Zero-point energy of ²³Na⁷⁴Ge from local energies

The ⁴Σ⁻ state of ²³Na⁷⁴Ge, not rotating and with electron spin ignored, is modelled in cm⁻¹ on the whole line by

H = −0.9422 d²/dx² + V, V = 12350y² − 200y³ + 2000y⁴, y = 1 − e⁻ˣ < 1.

Here x = 0.99(r − 2.723) for a bond length r in Å, and the reduced mass 17.536 u gives the kinetic coefficient K = 0.9422. V was fitted to CCSD(T)/def2-TZVPP energies from 2.40 to 3.30 Å (rms error 0.7 cm⁻¹ about its unrounded minimum) and made to keep a single well outside that range; the rounded numbers define H.

Enclose the lowest eigenvalue E₀, and test the spectroscopic formulas for ²³Na⁷⁴Ge against it. All claims are about this model, not about experiment.

Bounds, including any figure marked "at least", are rounded outwards (lower ones down, upper ones up). Slacks and percentages come from the printed numbers.

Expanding, V = 12350(x² − 1.016x³ + 0.7696x⁴ + …). Perturbation theory then gives levels Y₀₀ + ωₑ(v + ½) − ωₑxₑ(v + ½)², with ωₑ = 2√(0.9422·12350) = 215.742161, ωₑxₑ = 0.736676 and Dunham's constant Y₀₀ = 0.059072.

A Morse curve D(y − η)² has levels (2v + 1)√(KD)(1 − η) − K(v + ½)². With D = 12361.6 and η = 3.4×10⁻⁵, V minus that curve is about −1.429×10⁻⁵ + 0.8406y − 11.6y² − 200y³ + 2000y⁴, which is at least −0.035 (lowest at y = −0.044). So

E₀ ≥ √(0.9422·12361.6)·0.999966 − 0.9422/4 − 0.035 ≥ 107.647.

For A = d/dx + W(y), H = K A†A + U with U = V − KW² + K(1 − y)dW/dy, so E₀ ≥ min U. A linear W repeats the Morse comparison. A term wy² in W would cancel the −200y³ at w ≈ −0.926, and keeps U bounded below for |w| < √(2000/0.9422) = 46.1. Take

W = −0.5081 + 114.57y − 0.93y²,
U ≈ 107.7046 − 0.003737y − 16.72y² + 0.783y³ + 1999y⁴.

U has minima 107.6697 at y = −0.065 and 107.6696 at y = 0.065, so E₀ ≥ 107.669. That removes 22% of the Morse bound's slack. It is still 0.076 under the best upper bound below, 107.7453406. In an uncertified grid solution the discarded K⟨A†A⟩ accounts for 0.00015 cm⁻¹, and the rest is the mean of U above the bound.

From above, take φ = exp(−114.19x − 114.7e⁻ˣ). Integrating by parts, 229.4⟨yⁿ⁺¹⟩ = (1.02 − n)⟨yⁿ⟩ + n⟨yⁿ⁻¹⟩, so ⟨y⟩ = 0.004446, ⟨y²⟩ = 0.00435958556, ⟨y³⟩ = 2.0141×10⁻⁵ and ⟨y⁴⟩ = 5.683905×10⁻⁵. The kinetic energy is 0.9422·114.19/2, and

E₀ ≤ ⟨H⟩ ≈ 53.7949090 + 53.8408817 − 0.0040282 + 0.1136781, at most 107.745441.

The local energy Hφ/φ ≈ 107.825 + 2.161y − 45.67y² − 200y³ + 2000y⁴ has variance σ² = 0.076930. Also V ≥ 12400y² − 0.8, which puts E₁ above 321.3. Temple's inequality, E₀ ≥ ⟨H⟩ − σ²/(E₁ − ⟨H⟩), then lowers ⟨H⟩ by 0.076930/(321.3 − 107.745441) ≈ 0.0003602, to E₀ ≥ 107.745080.

Now multiply φ by a polynomial F(y). Any positive ψ gives Barta's bound E₀ ≥ min Hψ/ψ, which is the factorization with W = −ψ′/ψ; a linear program chooses F for it. Temple's bound uses the F of lowest energy (Ritz's). Each slack is the distance below 107.7453406, relative to the anharmonic shift |E₀ − ωₑ/2| = 0.126.

degree ≤ | Barta | slack | Temple | slack | Ritz (upper) | time
0 | 107.45 | 234% | 107.745080 | 0.21% | 107.745441 | 100 ms
2 | 107.63 | 92% | 107.74510 | 0.19% | 107.745423 | 400 ms
4 | 107.673 | 57% | 107.7453381 | 0.0020% | 107.7453412 | 500 ms
6 | 107.7431 | 1.8% | 107.7453405 | 7.9×10⁻⁵% | 107.7453406 | 700 ms
8 | 107.745258 | 0.066% | 107.7453405 | 7.9×10⁻⁵% | 107.7453406 | 2.6 s

Barta's certificate for degree ≤ 4 is F = 1 − 0.0016y + 0.062y² + 0.37y³ + 0.12y⁴. Its local energy dips to 107.6739 at y = −0.067 and 107.6755 at y = 0.063, while φ has an rms width of 0.066 in y. Sturm's theorem shows that neither F nor (H − 107.673)(Fφ)/φ has a root with y ≤ 1.

Barta's bound passes Temple's for φ alone at degree 8. For ²³Na⁷⁴Ge the best enclosure is 107.7453405 ≤ E₀ ≤ 107.7453406 cm⁻¹. Hence ωₑ/2 = 107.871 is too high by at least 0.12, ωₑ/2 − ωₑxₑ/4 = 107.6869 is too low by at least 0.058 and ωₑ/2 − ωₑxₑ/4 + Y₀₀ = 107.745984 is too high by at least 0.00064.

Gaps and ratios use the printed bounds unless stated. Intermediate decimals and uncertified values are each rounded from full precision, but the tested formulas use the printed constants. The final lower bound is the table's at degree 6, and the worked certificates are lower rungs.